Bounds from closed walks for the attractive Hubbard model on a two-dimensional net with four-rings, hexagons and three sites per cell at n = 1

Spin-½ electrons move on an infinite two-dimensional lattice with sites A, B and C in each cell. Each cell's bonds, with the far end's cell offset in brackets, are of three types:
  α: A–C, C–A(1,0)
  β: B–C, B–C(1,0)
  γ: B–C(0,1)
Coordination numbers are 2 for A, 3 for B, and 5 for C.

  H = −Σ_bonds t T_ij + Σ_sites U d_i,

with T_ij = Σ_σ (c†_iσ c_jσ + h.c.), n_i = n_i↑ + n_i↓ and d_i = n_i↑ n_i↓. Here t = 1 and U = −3. There is n = 1 electron per site, and e is the ground-state energy per site. What do closed walks prove about e and ⟨d⟩?

Bounds are rounded outwards (lower ones down, upper ones up). Gaps come from the printed bounds, as does the percentage after “at least”, which is rounded down.

The Langer–Mattis bound. The lattice is bipartite, with A and B on one side and C on the other, so averaging over particle–hole conjugation makes every ⟨n_iσ⟩ = ½. Then b_iσ = (2n_i,−σ − 1)c_iσ has {b, b†} = 1 and ⟨{c, b†}⟩ = 0, so c and b obey Pauli's principle as two orbitals would. Since d = (c†b + b†c)/4 + n_σ/2, H is quadratic in them apart from U/4 per site, and a level ε of the hopping matrix gives the block [[ε, −0.375], [−0.375, 0]] for each spin. Filling the negative levels gives
  e ≥ −0.75 − avg √(ε² + 0.5625),
where avg is the mean over that matrix's spectrum. The Fermi sea in a staggered potential ±Δ, averaged over its sign, has ⟨d_i⟩ = ¼ + m_i², m_i being its staggered shift of ⟨n_i↑⟩. With |U|m² ≥ 2Δm − Δ²/|U|,
  e ≤ −0.75 + Δ²/3 − avg √(ε² + Δ²).

At wave vector k the levels solve ε³ − (5 + 4 cos k₁ + 2 cos k₂ + 2 cos(k₁ − k₂))ε = 0. Let w count the walks of j steps to each site. Then Σw², averaged over the start, is M_2j = avg ε^2j.
  From A, by j:
    1: 1 on C(−1,0), C. Σw² = 2.
    2: 2 on B(−1,0), A; 1 on B(−2,0), B(−1,−1), A(−1,0), B(0,−1), B, A(1,0). Σw² = 14.
    3: 7 on C(−1,0), C; 2 on C(−2,0), C(−1,1), C(0,−1), C(1,0); 1 on C(−2,1), C(−1,−1), C(0,1), C(1,−1). Σw² = 118.
    4: 16 on B(−1,0); 14 on A; 10 on 4 sites; 9 on A(−1,0), A(1,0); 3 on 8 sites; 2 on 5 sites; 1 on 8 sites. Σw² = 1114.
    5: 59 on C(−1,0), C; 28 on C(−1,1), C(0,−1); 26 on C(−2,0), C(1,0); 18 on 4 sites; 4 on 6 sites; 3 on 4 sites; 1 on 4 sites. Σw² = 11314.
  From B, by j:
    1: 1 on C, C(0,1), C(1,0). Σw² = 3.
    2: 3 on B; 2 on A(1,0); 1 on B(−1,0), B(−1,1), B(0,−1), A, A(0,1), B(0,1), B(1,−1), B(1,0), A(1,1), A(2,0). Σw² = 23.
    3: 8 on C, C(1,0); 7 on C(0,1); 3 on C(−1,1), C(1,1); 2 on C(−1,0), C(1,−1), C(2,0); 1 on C(−1,2), C(0,−1), C(0,2), C(2,−1). Σw² = 211.
    4: 23 on B; 16 on A(1,0); 13 on B(−1,0), B(1,0); 11 on 4 sites; 10 on 4 sites; 3 on 8 sites; 2 on 7 sites; 1 on 8 sites. Σw² = 2115.
  From C, by j:
    1: 1 on B(−1,0), B(0,−1), A, B, A(1,0). Σw² = 5.
    2: 5 on C; 2 on C(−1,0), C(1,0); 1 on C(−1,1), C(0,−1), C(0,1), C(1,−1). Σw² = 37.
    3: 8 on B(−1,0), B; 7 on B(0,−1), A, A(1,0); 3 on B(−1,−1), B(1,−1); 2 on B(−2,0), A(−1,0), B(−1,1), A(0,1), A(1,−1), B(1,0), A(2,0); 1 on B(−2,1), A(−1,1), B(0,−2), A(0,−1), B(0,1), B(1,−2), A(1,1), A(2,−1). Σw² = 329.
    4: 37 on C; 22 on C(−1,0), C(1,0); 14 on C(−1,1), C(0,−1), C(0,1), C(1,−1); 4 on C(−2,0), C(−2,1), C(−1,−1), C(1,1), C(2,−1), C(2,0); 2 on C(−1,2), C(1,−2); 1 on C(−2,2), C(0,−2), C(0,2), C(2,−2). Σw² = 3229.
Carried on to j = 6, this gives M_2 = (2 + 3 + 5)/3 = 10/3, M_4 = (14 + 23 + 37)/3 = 74/3, M_6 = (118 + 211 + 329)/3 = 658/3, M_8 = (1114 + 2115 + 3229)/3 = 6458/3, M_10 = 67330/3 and M_12 = 730610/3.

In x = ε², the square root has negative even derivatives and positive odd ones. So Gauss's quadrature overestimates its mean, and Radau's, with an extra node at x = 0, underestimates it.
  One Gauss node, at M_2: e ≥ −0.75 − √(10/3 + 0.5625) ≥ −2.7238.
  One Radau node, at M_4/M_2 = 7.4 with weight M_2²/M_4 = 50/111, and Δ = 1.1: −0.75 + 121/300 − (61/111) × 1.1 − (50/111)√(7.4 + 1.21) gives e ≤ −2.2729.
More nodes are zeros of the orthogonal polynomials P_(j+1) = εP_j − a_j P_(j−1), with a_j = 10/3, 61/15, 828/305, 6000/1403, 854/345, 13639/3360. Each sum is of weight × square root, and its bound is certified from unrounded values.
  Gauss, to M_6: 61x² − 617x + 552 = 0 at 0.99193 and 9.12283; 0.71204 × 1.24677 + 0.28796 × 3.11213 ≈ 1.78392, so e ≥ −2.5340.
  Radau, to M_8, Δ = 0.99: 23x² − 331x + 936 = 0 at 3.86672 and 10.52458; 0.42735 × 0.99000 + 0.40457 × 2.20155 + 0.16808 × 3.39185 ≈ 1.88386, so e ≤ −2.3071.
  Gauss, to M_10: 15x³ − 253x² + 986x − 336 = 0 at 0.3762927, 5.3374417 and 11.1529322; 0.5466594 × 0.9689132 + 0.3316053 × 2.4289796 + 0.1217353 × 3.4227814 ≈ 1.7518013, so e ≥ −2.5019.
  Radau, to M_12, Δ = 0.96: 1120x³ − 23437x² + 139049x − 210104 = 0 at 2.313236, 6.958495 and 11.654162; 0.376322 × 0.960000 + 0.304255 × 1.798565 + 0.232787 × 2.807151 + 0.086636 × 3.546232 ≈ 1.869191, so e ≤ −2.3119.
Walks of 16 steps give −2.4946 ≤ e ≤ −2.3128, and of 24 steps give −2.4918 ≤ e ≤ −2.3130, and of 32 steps give −2.4916 ≤ e ≤ −2.3130, in <0.1 s. By Radau's rule the lower formula is at most −2.4915.

Anderson's bound instead spreads one cell of H − μN over equivalent terms of an operator h on the sites B00 B01 C01 B10 A11 C11, numbered from 1, and takes its lowest level over all particle numbers. Sites are named by position, so B10 is site B of cell (1,0). The best weights, at μ = −1.5, round to
  h = −2(T_35 + T_56)/2 − 2(T_23 + T_26)/2 − (T_13 + T_46)/2 − 3 d_5 − 0.82(d_1 + d_4)/2 − 2.18 d_2 − 3(d_3 + d_6)/2 + 1.5 n_5 + 0.41(n_1 + n_4)/2 + 1.09 n_2 + 1.5(n_3 + n_6)/2.
With 0, 1, 2, … electrons the lowest levels are about 0.00, −1.11, −2.81, −3.04, −3.554, −3.42, −3.554, −3.42, −3.554, −3.04, −2.81, −1.11, 0.00. The proved minimum gives e ≥ [−3.5543 − 1.5 × 3]/3 ≥ −2.6848.
Below, U varies, and the best bounds' gap is relative to U/2 minus the upper bound.
U | Langer–Mattis | cluster | upper bound | gap
−0.75 | −1.6497 | −1.9346 | −1.6024 | 3.9%
−1.5 | −1.9177 | −2.1733 | −1.8238 | 8.7%
−3 | −2.4916 | −2.6848 | −2.3130 | 22%
−6 | −3.7441 | −3.8374 | −3.5022 | 48%
−12 | −6.4761 | −6.4938 | −6.2701 | 76%
The cluster is better in no row. At large |U| the two formulas tend to U/2 − (20/3)/|U| and U/2 − (10/3)/|U|.

At U = −3, a BCS state (on-site pair amplitudes up to 0.39) improves the upper bound to −2.3281, so at least 8% of the gap between the two 32-step bounds lies on the upper side. Thus −2.4916 ≤ e ≤ −2.3281. The lower bound comes from walks of 32 steps, by a separate certificate that is not shown. Since e is concave in U with slope ⟨d⟩, the chord to U = 0 gives ⟨d⟩ ≥ (−1.4139 + 2.3281)/3 ≥ 0.304, and that to U = −12 gives ⟨d⟩ ≤ (−2.3281 + 6.4761)/9 ≤ 0.461. The bound −1.4139 at U = 0 is from the same Gauss rule. Uncertified, the lower formula's slope is 0.397, and the best trial state has 0.347.